Bounding an observable with 2-RDM conditions: 6 electrons in 6 orbitals of the anion [CH2-][SiH]=O with its Si–H6 bond stretched to 3.25 Å

The anion CH₃OSi⁻ (SMILES [CH2-][SiH]=O), with its Si–H6 bond stretched from 1.51 to 3.25 Å. Bond lengths in Å: C–Si 1.77; Si–O 1.54. We keep 6 electrons in 6 localized RHF/def2-SVP orbitals, and freeze the other 26. Filled in the mean field: 1 = σ(C–Si), 2 = π(C–Si), 3 = σ(Si–H6). Empty: 4 = σ*(O–Si–H6), 5 = π*(C–Si), 6 = σ*(C–Si).

H = Σ h_pq E_pq + ½ Σ (pq|rs)(E_pq E_rs − δ_qr E_ps), where E_pq = a_p†a_q + b_p†b_q, and a and b annihilate up and down electrons. Our bounds are for this finite model, defined by these rounded integrals, with h_pq = h_qp, (pq|rs) = (qp|rs) = (rs|pq) and all others zero. Repulsion integrals under 6 were replaced by their mean field. All energies are in millihartree.
h11 = −2276, h22 = −1707, h33 = −1193, h44 = −1160, h55 = −1282, h66 = −1480, h13 = 46, h14 = −4, h16 = −173, h25 = −124, h34 = 80, h36 = 135, h46 = −97
(11|11) = 586, (11|22) = 432, (11|33) = 181, (11|44) = 296, (11|55) = 360, (11|66) = 498, (22|22) = 423, (22|33) = 157, (22|44) = 237, (22|55) = 327, (22|66) = 398, (33|33) = 409, (33|44) = 262, (33|55) = 179, (33|66) = 198, (44|44) = 344, (44|55) = 293, (44|66) = 292, (55|55) = 348, (55|66) = 350, (66|66) = 468
(12|12) = 57, (13|13) = 8, (14|14) = 20, (15|15) = 21, (16|16) = 110, (25|25) = 78, (26|26) = 24, (34|34) = 69, (35|35) = 6, (36|36) = 26, (45|45) = 14, (46|46) = 30, (56|56) = 35
(11|13) = −28, (11|14) = 20, (11|16) = 68, (11|25) = 38, (11|34) = −48, (11|36) = −58, (11|46) = −40, (22|13) = −21, (22|14) = 9, (22|16) = 69, (22|25) = 75, (22|34) = −33, (22|36) = −44, (22|46) = −31, (33|13) = 8, (33|14) = −16, (33|16) = −17, (33|25) = −16, (33|34) = 74, (33|36) = 48, (33|46) = 46, (44|13) = 8, (44|16) = −34, (44|25) = −34, (44|34) = −32, (44|36) = −10, (55|34) = −49, (55|36) = −36, (55|46) = −19, (66|13) = −20, (66|16) = 70, (66|25) = 42, (66|34) = −38, (66|36) = −50, (66|46) = −28
(12|15) = −6, (12|35) = −9, (12|56) = 37, (13|14) = −7, (13|16) = −22, (13|25) = −14, (13|46) = 10, (14|46) = −18, (15|26) = 20, (15|35) = 6, (15|56) = −13, (16|25) = 71, (16|34) = 13, (16|36) = −10, (16|46) = −18, (24|45) = −6, (25|34) = 11, (25|36) = −6, (25|46) = −11, (34|36) = 35, (34|46) = 11, (35|45) = −6, (35|56) = −10, (36|46) = 8

We want two-sided bounds on A = n4 + n5 + n6, the number of electrons excited into σ*(O–Si–H6), π*(C–Si) and σ*(C–Si), in the lowest singlet. Which conditions matter for it? The variational 2-RDM (two-electron reduced density matrix) lower bound, or bootstrap, is a semidefinite program. Its unknowns are the one- and two-body moments (expectation values), and it minimizes ⟨H⟩ under conditions that the true state meets. The moments that it finds, the minimizer, need not be those of any state. They can be taken real, and averaged over spin rotations and the changes of orbitals' signs that leave H unchanged. We start with the sum rules ⟨N⟩ = 6, ⟨E_pq N⟩ = 6⟨E_pq⟩ and ⟨S²⟩ = 0, and with ⟨O†O⟩ ≥ 0 for every O that removes two electrons (the P condition), adds two (Q) or moves one (G). To bound A, we minimize ⟨A⟩ or ⟨−A⟩ instead, with the ceiling ⟨H⟩ ≤ −6035.74, which is just above the energy of the trial state. At each step we try further conditions, going on to larger ones, up to a limit, if none gains much. We shortlist them by their results, and from that list keep the cheapest that narrows the range at least nine tenths as much as the best. Tables also give the gain in the energy bound.

For orbital 1, say, α1 = a1†a1, β1 = b1†b1, α1′ = 1 − α1, n1 = E11, m1 = 2 − n1, S1 is its spin, and z1 and s1 project on zero and single occupation. A configuration lists the number of electrons in each orbital. We compare with a trial state, here the lowest singlet eigenvector, at −6035.743. Its main configurations, with their weights rounded down, are 222000 90.8%, 220200 2.3%, 220101 1.5%, 202020 1.2%, 112011 1.0%, 221100 0.99%. Numbers are computed in floating point unless they are called proved. Proved bounds are rounded outwards. Unproved energies and gains can be off by 1 in their last digit, as we round them so that they add up. Working uses the printed numbers, an expectation value given without working uses the unrounded moments, and a 0 may be a small number rounded.

The trial state has ⟨A⟩ = 0.1680. Adding λA to H, made Hermitian, would change its energy by λ⟨A⟩ − ½χλ² to second order, with χ = 1.43 per hartree. So actual states with a small extra energy g can shift ⟨A⟩ by about √(2χg). P, Q and G bound the energy by −6038.926, which is g = 3.186 below the ceiling, and that suggests a range of ±0.0955. Diagonalizing H + λA for all λ shows that actual singlet states within that g shift it by −0.0804 and +0.1109 at most.

Step 1. The range is 0.0969 to 0.2961, a width of 0.1992. We always look at the end that is further from the trial state's value. Here that is the upper end, the minimizer of ⟨−A⟩. We show a few of the moments, rounded, in units of 10⁻⁴. We mostly pick ones that differ a lot from the trial state's, or that A or a test below depends on.
moment | meaning | trial state | minimizer
m3 | holes in σ(Si–H6) | 1008 | 1930
n4 | electrons in σ*(O–Si–H6) | 754 | 1463
n5 | electrons in π*(C–Si) | 436 | 714
n6 | electrons in σ*(C–Si) | 490 | 785
z1 | σ(C–Si) empty | 50 | 92
m1n6 | holes in σ(C–Si) times electrons in σ*(C–Si) | 310 | 464
E43 | an electron from σ(Si–H6) to σ*(O–Si–H6) | −1063 | −1477
Against the trial state, the minimizer changes the terms of H that move no electrons by +52.24. Among the others, it saves most on moving an electron from σ*(O–Si–H6) to σ*(C–Si) (−17.72), then an electron from σ(Si–H6) to σ*(O–Si–H6) (−7.08), then a pair from σ(Si–H6) to σ*(O–Si–H6) (−5.49).
With K = n4 + n5 + n6 electrons excited, ⟨K(K − 1)⟩/⟨K⟩ would be 1 for double excitations alone. It is 0.97 in the trial state and 1.13 in the minimizer, whose excitations come in larger bunches.

In the first two steps we search separately for broken equations ⟨[H, E_pq]⟩ = 0, and may reserve a numbered test for one of them, even if other kinds of test promise more. To find the other numbered tests, we scan thousands of simple inequalities at the minimizer, and pick a few that it breaks, favouring short ones with a large estimated gain.

(1) An eigenstate's energy doesn't change to first order when σ(Si–H6) is rotated into σ*(O–Si–H6), so ⟨[H, E43]⟩ = 0. We write out the commutator's largest terms, with the moments as plain numbers, and add the others last.
⟨[H, E43]⟩ = ⟨402 E43 − 106 E43² − 73 m3 + 53 m3n4 − 123 E63 + 148 z3 − 47 E43E63 + …⟩ = 402(−0.1477) − 106(−0.3799) − 73(0.193) + 53(0.2562) − 123(−0.109) + 148(0.075) − 47(−0.2249) + (−22.7) ≈ −7.24, which is impossible.

Erdahl's T1 condition is ⟨O†O + OO†⟩ ≥ 0 for any sum O of products of three annihilators. The three-body terms cancel.
(2) This tests the amplitude for moving a pair from σ*(O–Si–H6) to σ*(C–Si) with the T1 operators u = a1a6b6, v = a1a4b4 and w = a1a2b2, writing (u,v) for ⟨u†v + vu†⟩.
(u,u) = ⟨α1α6β6 + α1′α6′β6′⟩ = ⟨α1′ − α1′α6 − α1′β6 + α6β6⟩ = 148 − 137 − 95 + 132 = 48
(v,v) = ⟨α1α4β4 + α1′α4′β4′⟩ = ⟨α1′ − α1′α4 − α1′β4 + α4β4⟩ = 148 − 44 − 49 + 446 = 501
(w,w) = ⟨α1α2β2 + α1′α2′β2′⟩ = ⟨1 − α1′ − α2′ − β2′ + α1′α2′ + α1′β2′ + α2′β2′⟩ = 10000 − 148 − 368 − 368 + 18 + 73 + 250 = 9457
(u,v) = ⟨a6†b6†b4a4⟩ = 168
(u,w) = ⟨a6†b6†b2a2⟩ = −403
(v,w) = ⟨a4†b4†b2a2⟩ = 138
For O = 19u − 6v + w, (O,O) = 361(48) + 36(501) + 9457 − 228(168) + 38(−403) − 12(138) = −10453, which is impossible. The trial state gives 6672.

(3) The spin of σ(C–Si) can't pair fully with π(C–Si) and σ*(C–Si) at once. They have spin j ≤ 1, and its product with a spin ½ is at least −(j + 1)/2. So S1·(S2 + S6) ≥ −s1.
⟨s1 + S1·S2 + S1·S6⟩ = 111 + (−83) + (−64) = −36, which is impossible. The trial state gives 9.4.

T2 is like T1, but for products of a creator followed by two annihilators. Braces limit O to some orbitals. Three sets in braces give the orbitals for each of O's three factors. Doublet or quartet limits O to that spin. The Brillouin conditions are ⟨[H, E_pq]⟩ = 0, which holds in any eigenstate.
A condition's cost is its number of Lagrange multipliers: one for an equation or inequality, and r(r + 1)/2 for each spin block with r rows, which makes 2034 for P, Q and G.
To search for good orbitals for a type of condition, we estimate the gains of many choices for the end that we look at, solve with up to three of the most promising, and list the best for that end. Other candidates may just take the orbitals of a numbered test. In all we solve with 28 conditions, and list 10. From a long list like this one we also drop some at random, but never the best of all for that end.
condition | cost | energy gain | least ⟨A⟩ | greatest ⟨A⟩ | width
(1) alone | 1 | 0.000 | 0.0973 | 0.2951 | 0.1978
(2) alone | 1 | 0.097 | 0.0974 | 0.2935 | 0.1961
Brillouin conditions | 15 | 0.000 | 0.0980 | 0.2941 | 0.1961
(3) for every choice of orbitals | 60 | 0.097 | 0.0977 | 0.2936 | 0.1959
quartet T2 on {1,4,6}†{1,6}{2,5,6} | 120 | 0.375 | 0.1005 | 0.2876 | 0.1871
T1 on {1,2,4,6} | 220 | 0.295 | 0.0995 | 0.2890 | 0.1895
quartet T2 on {1,2,3,5}†{1,3,4,6}{2,3,4,6} | 820 | 0.707 | 0.1036 | 0.2781 | 0.1745
T1 on {1,2,4,5,6} | 875 | 1.221 | 0.1097 | 0.2648 | 0.1551
T1 on {1,6}{2,4,6}{1,2,3,4,5} | 925 | 1.141 | 0.1082 | 0.2661 | 0.1579
doublet T1 on {1,6}{2,3,4,6}{1,2,4,5,6} | 1035 | 1.169 | 0.1085 | 0.2654 | 0.1569
The Brillouin conditions close 0% of the energy gap, and 2% of the range. We keep T1 on {1,2,4,5,6}.

Step 2. We look at the upper end, the minimizer of ⟨−A⟩.
moment | meaning | trial state | minimizer
m3 | holes in σ(Si–H6) | 1008 | 1710
n4 | electrons in σ*(O–Si–H6) | 754 | 1284
n5 | electrons in π*(C–Si) | 436 | 641
n6 | electrons in σ*(C–Si) | 490 | 723
z1 | σ(C–Si) empty | 50 | 77

(4) The spin of π*(C–Si) can couple to σ(C–Si) only while that holds one electron, and S1·S5 is −¾ in a singlet and ¼ in a triplet. So S1·S5 ≤ ¼ s1.
⟨¼ s1 − S1·S5⟩ = ¼(121) − 33 = −2.75, which is impossible. The trial state gives 3.5.

(5) This tests the amplitude for moving two electrons from σ(C–Si) and π*(C–Si) to π(C–Si) and σ*(C–Si) with the T2 operators u = b1†a1a2, v = b6†a1a5 and w = b1†a2a6.
(u,u) = ⟨α1β1′α2 + α1′β1α2′⟩ = ⟨β1′ − α1′β1′ + α1′α2′ − β1′α2′⟩ = 137 − 77 + 20 − 66 = 14
(v,v) = ⟨α1α5β6′ + α1′α5′β6⟩ = ⟨α5 − α1′α5 + α1′β6 − α5β6⟩ = 320 − 41 + 83 − 81 = 281
(w,w) = ⟨β1′α2α6 + β1α2′α6′⟩ = ⟨α2′ − β1′α2′ + β1′α6 − α2′α6⟩ = 332 − 66 + 83 − 55 = 294
(u,v) = ⟨−a2†b6†b1a5⟩ = −72
(u,w) = ⟨−a6†a1β1′ + a6†a1α2′⟩ = −(−10) + 30 = 40
(v,w) = 0
For O = 8u + 2v − w, (O,O) = 64(14) + 4(281) + 294 + 32(−72) − 16(40) − 4(0) = −630, which is impossible. The trial state gives 407.

T2′ extends T2 by letting each of its two squares add its own single annihilators, on any of the same orbitals, to O. We can ask that a few orbitals have a positive reduced density matrix, with only the electron numbers and spins that the other orbitals can complete. Its higher moments are new unknowns, shared with any other condition on those orbitals.
We solve with 30 conditions, and list 10.
condition | cost | energy gain | least ⟨A⟩ | greatest ⟨A⟩ | width
(4) alone | 1 | 0.008 | 0.1098 | 0.2646 | 0.1548
(5) alone | 1 | 0.043 | 0.1100 | 0.2633 | 0.1533
(5) with any coefficients | 6 | 0.050 | 0.1103 | 0.2633 | 0.1530
Brillouin conditions | 15 | 0.000 | 0.1108 | 0.2633 | 0.1525
(4) for every choice of orbitals | 30 | 0.008 | 0.1098 | 0.2646 | 0.1548
T1 on {1,3}{1,4,5,6}{3,4,5,6} | 573 | 0.292 | 0.1136 | 0.2568 | 0.1432
T2′ on {3,4,6} | 606 | 0.079 | 0.1109 | 0.2628 | 0.1519
density matrix of {1,3,4,6} | 860 | 0.799 | 0.1218 | 0.2409 | 0.1191
T1 on {1,3,4,5,6} | 875 | 0.376 | 0.1146 | 0.2540 | 0.1394
T2 on {1,3,4,6}†{2,5}{1,3,6} | 1476 | 0.313 | 0.1134 | 0.2550 | 0.1416
We keep the density matrix of {1,3,4,6}.

Step 3. We look at the upper end, the minimizer of ⟨−A⟩.
moment | meaning | trial state | minimizer
m3 | holes in σ(Si–H6) | 1008 | 1552
n4 | electrons in σ*(O–Si–H6) | 754 | 1155
n5 | electrons in π*(C–Si) | 436 | 582
n6 | electrons in σ*(C–Si) | 490 | 671
E64 | an electron from σ*(O–Si–H6) to σ*(C–Si) | 449 | 690

The stability condition is ⟨[O†, [H, O]]⟩ ≥ 0 for every combination O of the E_pq, which keeps N and S and so can't lower the energy.
We solve with 20 conditions, and list 10.
condition | cost | energy gain | least ⟨A⟩ | greatest ⟨A⟩ | width
Brillouin conditions | 15 | 0.002 | 0.1227 | 0.2397 | 0.1170
density matrix of {3,4,5} | 105 | 0.012 | 0.1219 | 0.2403 | 0.1184
quartet T2 on {1,2,3,5} | 300 | 0.029 | 0.1223 | 0.2398 | 0.1175
stability condition | 666 | 0.000 | 0.1218 | 0.2409 | 0.1191
T1 on {1,2,3,5,6} | 875 | 0.097 | 0.1234 | 0.2373 | 0.1139
quartet T2 on {1,2,3,5,6} | 1275 | 0.148 | 0.1243 | 0.2352 | 0.1109
density matrices of {1,2,3,5} and {1,2,5,6} | 1720 | 0.337 | 0.1281 | 0.2277 | 0.0996
quartet T2 on {1,2,3,5}†{1,3,4,5,6}{2,3,4,5,6} | 1830 | 0.268 | 0.1263 | 0.2300 | 0.1037
all of T1 | 2695 | 0.383 | 0.1287 | 0.2253 | 0.0966
T2′ on {1,2,3,5}†{1,2,3}{1,4,5,6} | 6450 | 0.208 | 0.1254 | 0.2330 | 0.1076
We keep all of T1.

Step 4. We look at the upper end, the minimizer of ⟨−A⟩.
moment | meaning | trial state | minimizer
m3 | holes in σ(Si–H6) | 1008 | 1438
n4 | electrons in σ*(O–Si–H6) | 754 | 1071
n5 | electrons in π*(C–Si) | 436 | 546
n6 | electrons in σ*(C–Si) | 490 | 636
E64 | an electron from σ*(O–Si–H6) to σ*(C–Si) | 449 | 637

We solve with 13 conditions, and list 8.
condition | cost | energy gain | least ⟨A⟩ | greatest ⟨A⟩ | width
Brillouin conditions | 15 | 0.000 | 0.1294 | 0.2243 | 0.0949
quartet T1 | 210 | 0.000 | 0.1287 | 0.2253 | 0.0966
T1 on {1,2,3,4} | 220 | 0.000 | 0.1287 | 0.2253 | 0.0966
quartet T2 on {1,2,3,5,6} | 1275 | 0.032 | 0.1293 | 0.2239 | 0.0946
density matrices of {1,2,3,5} and {1,2,5,6} | 1720 | 0.125 | 0.1313 | 0.2196 | 0.0883
T2′ on {1,2,3,5}†{1,2}{1,2,3,5,6} | 3181 | 0.007 | 0.1288 | 0.2250 | 0.0962
quartet T2 | 4095 | 0.098 | 0.1307 | 0.2207 | 0.0900
T2 on {1,2,3,4,5,6}†{2,5}{1,2,3,4,5,6} | 8745 | 0.141 | 0.1317 | 0.2189 | 0.0872
We keep T2 on {1,2,3,4,5,6}†{2,5}{1,2,3,4,5,6}.

Step 5. We look at the upper end, the minimizer of ⟨−A⟩.
moment | meaning | trial state | minimizer
m3 | holes in σ(Si–H6) | 1008 | 1396
n4 | electrons in σ*(O–Si–H6) | 754 | 1038
n5 | electrons in π*(C–Si) | 436 | 529
n6 | electrons in σ*(C–Si) | 490 | 622
E64 | an electron from σ*(O–Si–H6) to σ*(C–Si) | 449 | 620

We solve with 17 conditions, and list 9.
condition | cost | energy gain | least ⟨A⟩ | greatest ⟨A⟩ | width
Brillouin conditions | 15 | 0.000 | 0.1323 | 0.2180 | 0.0857
T2′ on {1,2,3} | 606 | 0.000 | 0.1317 | 0.2189 | 0.0872
stability condition | 666 | 0.000 | 0.1317 | 0.2189 | 0.0872
density matrix of {1,2,3,5} | 860 | 0.020 | 0.1321 | 0.2180 | 0.0859
T1 on {1,2,3,4,5} | 875 | 0.000 | 0.1317 | 0.2189 | 0.0872
quartet T2 on {1,2,3,5,6} | 1275 | 0.001 | 0.1317 | 0.2188 | 0.0871
quartet T2 | 4095 | 0.029 | 0.1323 | 0.2174 | 0.0851
doublet T2 on {1,2,3,5,6}†{1,2,5}{1,2,4,5,6} | 5565 | 0.010 | 0.1318 | 0.2183 | 0.0865
T2′ on {1,2,3,4,5}†{4,5,6}{1,3,4,5,6} | 7938 | 0.159 | 0.1360 | 0.2112 | 0.0752
We keep T2′ on {1,2,3,4,5}†{4,5,6}{1,3,4,5,6}.

In one more step we solve with 10 conditions, but the one that we would keep narrows the range by only 3%. We stop without it.

For comparison, we add whole conditions to P, Q and G in place of ours.
condition | cost | energy gap | width | width with the Brillouin conditions too
all of T1 | 2695 | 0.962 | 0.1076 | 0.1057
all of T2′ | 30201 | 0.138 | 0.0405 | 0.0398

For the conditions that we kept, the Lagrange multipliers write A and −A as constants plus terms with nonnegative expectation values (sum-of-squares certificates, too long to print). Rounding them and the trial state, checking in exact arithmetic and rounding the result outwards proves 0.1359 ≤ ⟨A⟩ ≤ 0.2113.